Sobolev-type inequalities for a quartic potential on the line

(a) A particle on the line has H = −d²/dx² + V with V = x⁴/2 + x²/2 + |x| (ħ²/2m = 1). E₀ is its lowest energy. Bound E₀ from below by integrals over the classically allowed region.
(b) As in (a), with V = x⁴/2 + x²/2 + 2|x|.
(c) As in (a), with V = x⁴/2 + x²/2 + 4|x|.

Bounds are rounded outwards (lower ones down, upper ones up), and integrals are rounded up. Gaps and percentages come from the rounded numbers as printed.

(a) The ground state has no node, so work among even states. By symmetry all formulas are written for x > 0.

On the line, a well −v binds with energy at most κ², where κ^(2p − 1) = Cₚ∫vᵖ, C₁ = 1/2, C₂ = 3/16 and C₃ = 5/36 (Keller's sharp form of Sobolev's inequality). V increases, so with μ = V(R) it is at least μ − v, where v = μ − V on |x| < R and 0 elsewhere.

With x = Rs, μ − V = a(1 − s⁴) + b(1 − s²) + k(1 − s), where a = R⁴/2, b = R²/2 and k = R. With Iₚ = ∫vᵖ over (0, R), E₀ ≥ μ − (2CₚIₚ)^(2/(2p − 1)).

I₁ = R(4a/5 + 2b/3 + k/2) = 2R⁵/5 + R³/3 + R²/2. At R = 0.8, with each term rounded up, that is at most 0.1311 + 0.1707 + 0.32 = 0.6218, so E₀ ≥ (1/2)·0.8⁴ + (1/2)·0.8² + 0.8 − (0.6218)² > 0.9381.

I₂ = R(32a²/45 + 128ab/105 + 14ak/15 + 8b²/15 + 5bk/6 + k²/3) = 8R⁹/45 + 32R⁷/105 + 7R⁶/15 + 2R⁵/15 + 5R⁴/12 + R³/3. At R = 1.3, with each term rounded up, that is at most 1.886 + 1.913 + 2.253 + 0.496 + 1.191 + 0.733 = 8.472, so E₀ ≥ (1/2)·1.3⁴ + (1/2)·1.3² + 1.3 − ((3/8)·8.472)^(2/3) > 1.4119.

I₃ = R(128a³/195 + 1984a²b/1155 + 4a²k/3 + 32ab²/21 + 337abk/140 + 34ak²/35 + 16b³/35 + 11b²k/10 + 9bk²/10 + k³/4) = 16R¹³/195 + 248R¹¹/1155 + R¹⁰/3 + 4R⁹/21 + 337R⁸/560 + 19R⁷/35 + 11R⁶/40 + 9R⁵/20 + R⁴/4. At R = 1.5, with each term rounded up, that is at most 15.97 + 18.58 + 19.23 + 7.33 + 15.43 + 9.28 + 3.14 + 3.42 + 1.27 = 93.65, so E₀ ≥ (1/2)·1.5⁴ + (1/2)·1.5² + 1.5 − ((5/18)·93.65)^(2/5) > 1.4742.

Upper bound. The mean energy of any trial state is at least E₀. The state ψ = e^(−a²x²/2) has ⟨xⁿ⁺²⟩/⟨xⁿ⟩ = (n + 1)/(2a²) and ⟨x⟩ = 1/(√π·a), and kinetic energy a²/2. So ⟨H⟩ = a²/2 + 3/(8a⁴) + 1/(4a²) + 1/(√π·a), which has a minimum near a = 1.22, and a = 6/5 gives E₀ ≤ 18/25 + 625/3456 + 25/144 + 5/(6√π) < 1.5447.

So 1.4742 ≤ E₀ ≤ 1.5447, a gap of 4.6% of the zero-point energy. Numerically (uncertified) E₀ ≈ 1.54144. On the same scale the lower bounds 0.9381, 1.4119 and 1.4742 miss it by 39%, 8.4% and 4.4%, and the upper by 0.21%.

(b) With x = Rs, μ − V = a(1 − s⁴) + b(1 − s²) + k(1 − s), where a = R⁴/2, b = R²/2 and k = 2R.

I₁ = R(4a/5 + 2b/3 + k/2) = 2R⁵/5 + R³/3 + R². At R = 0.7, with each term rounded up, that is at most 0.0673 + 0.1144 + 0.49 = 0.6717, so E₀ ≥ (1/2)·0.7⁴ + (1/2)·0.7² + 2·0.7 − (0.6717)² > 1.31386.

I₂ = R(32a²/45 + 128ab/105 + 14ak/15 + 8b²/15 + 5bk/6 + k²/3) = 8R⁹/45 + 32R⁷/105 + 14R⁶/15 + 2R⁵/15 + 5R⁴/6 + 4R³/3. At R = 1.2, with each term rounded up, that is at most 0.918 + 1.093 + 2.787 + 0.332 + 1.728 + 2.304 = 9.162, so E₀ ≥ (1/2)·1.2⁴ + (1/2)·1.2² + 2·1.2 − ((3/8)·9.162)^(2/3) > 1.87988.

I₃ = R(128a³/195 + 1984a²b/1155 + 4a²k/3 + 32ab²/21 + 337abk/140 + 34ak²/35 + 16b³/35 + 11b²k/10 + 9bk²/10 + k³/4) = 16R¹³/195 + 248R¹¹/1155 + 2R¹⁰/3 + 4R⁹/21 + 337R⁸/280 + 2R⁷ + 11R⁶/20 + 9R⁵/5 + 2R⁴. At R = 1.4, with each term rounded up, that is at most 6.52 + 8.7 + 19.29 + 3.94 + 17.77 + 21.09 + 4.15 + 9.69 + 7.69 = 98.84, so E₀ ≥ (1/2)·1.4⁴ + (1/2)·1.4² + 2·1.4 − ((5/18)·98.84)^(2/5) > 1.93851.

Upper bound. The state ψ = e^(−a²x²/2) has ⟨xⁿ⁺²⟩/⟨xⁿ⟩ = (n + 1)/(2a²) and ⟨x⟩ = 1/(√π·a), and kinetic energy a²/2. So ⟨H⟩ = a²/2 + 3/(8a⁴) + 1/(4a²) + 2/(√π·a), which has a minimum near a = 1.30, and a = 13/10 gives E₀ ≤ 169/200 + 3750/28561 + 25/169 + 20/(13√π) < 1.99222.

So 1.93851 ≤ E₀ ≤ 1.99222, a gap of 2.7% of the zero-point energy. Numerically (uncertified) E₀ ≈ 1.991397. On the same scale the lower bounds 1.31386, 1.87988 and 1.93851 miss it by 34%, 5.6% and 2.7%, and the upper by 0.041%.

(c) With x = Rs, μ − V = a(1 − s⁴) + b(1 − s²) + k(1 − s), where a = R⁴/2, b = R²/2 and k = 4R.

I₁ = R(4a/5 + 2b/3 + k/2) = 2R⁵/5 + R³/3 + 2R². At R = 0.6, with each term rounded up, that is at most 0.0312 + 0.072 + 0.72 = 0.8232, so E₀ ≥ (1/2)·0.6⁴ + (1/2)·0.6² + 4·0.6 − (0.8232)² > 1.967.

I₂ = R(32a²/45 + 128ab/105 + 14ak/15 + 8b²/15 + 5bk/6 + k²/3) = 8R⁹/45 + 32R⁷/105 + 28R⁶/15 + 2R⁵/15 + 5R⁴/3 + 16R³/3. At R = 1.1, with each term rounded up, that is at most 0.42 + 0.6 + 3.31 + 0.22 + 2.45 + 7.1 = 14.1, so E₀ ≥ (1/2)·1.1⁴ + (1/2)·1.1² + 4·1.1 − ((3/8)·14.1)^(2/3) > 2.701.

I₃ = R(128a³/195 + 1984a²b/1155 + 4a²k/3 + 32ab²/21 + 337abk/140 + 34ak²/35 + 16b³/35 + 11b²k/10 + 9bk²/10 + k³/4) = 16R¹³/195 + 248R¹¹/1155 + 4R¹⁰/3 + 4R⁹/21 + 337R⁸/140 + 274R⁷/35 + 11R⁶/10 + 36R⁵/5 + 16R⁴. At R = 1.3, with each term rounded up, that is at most 2.5 + 3.9 + 18.4 + 2.1 + 19.7 + 49.2 + 5.4 + 26.8 + 45.7 = 173.7, so E₀ ≥ (1/2)·1.3⁴ + (1/2)·1.3² + 4·1.3 − ((5/18)·173.7)^(2/5) > 2.758.

Upper bound. The state ψ = e^(−a²x²/2) has ⟨xⁿ⁺²⟩/⟨xⁿ⟩ = (n + 1)/(2a²) and ⟨x⟩ = 1/(√π·a), and kinetic energy a²/2. So ⟨H⟩ = a²/2 + 3/(8a⁴) + 1/(4a²) + 4/(√π·a), which has a minimum near a = 1.46, and a = 23/16 gives E₀ ≤ 529/512 + 24576/279841 + 64/529 + 64/(23√π) < 2.812.

So 2.758 ≤ E₀ ≤ 2.812, a gap of 1.9% of the zero-point energy. Numerically (uncertified) E₀ ≈ 2.8073. On the same scale the lower bounds 1.967, 2.701 and 2.758 miss it by 30%, 3.8% and 1.8%, and the upper by 0.17%.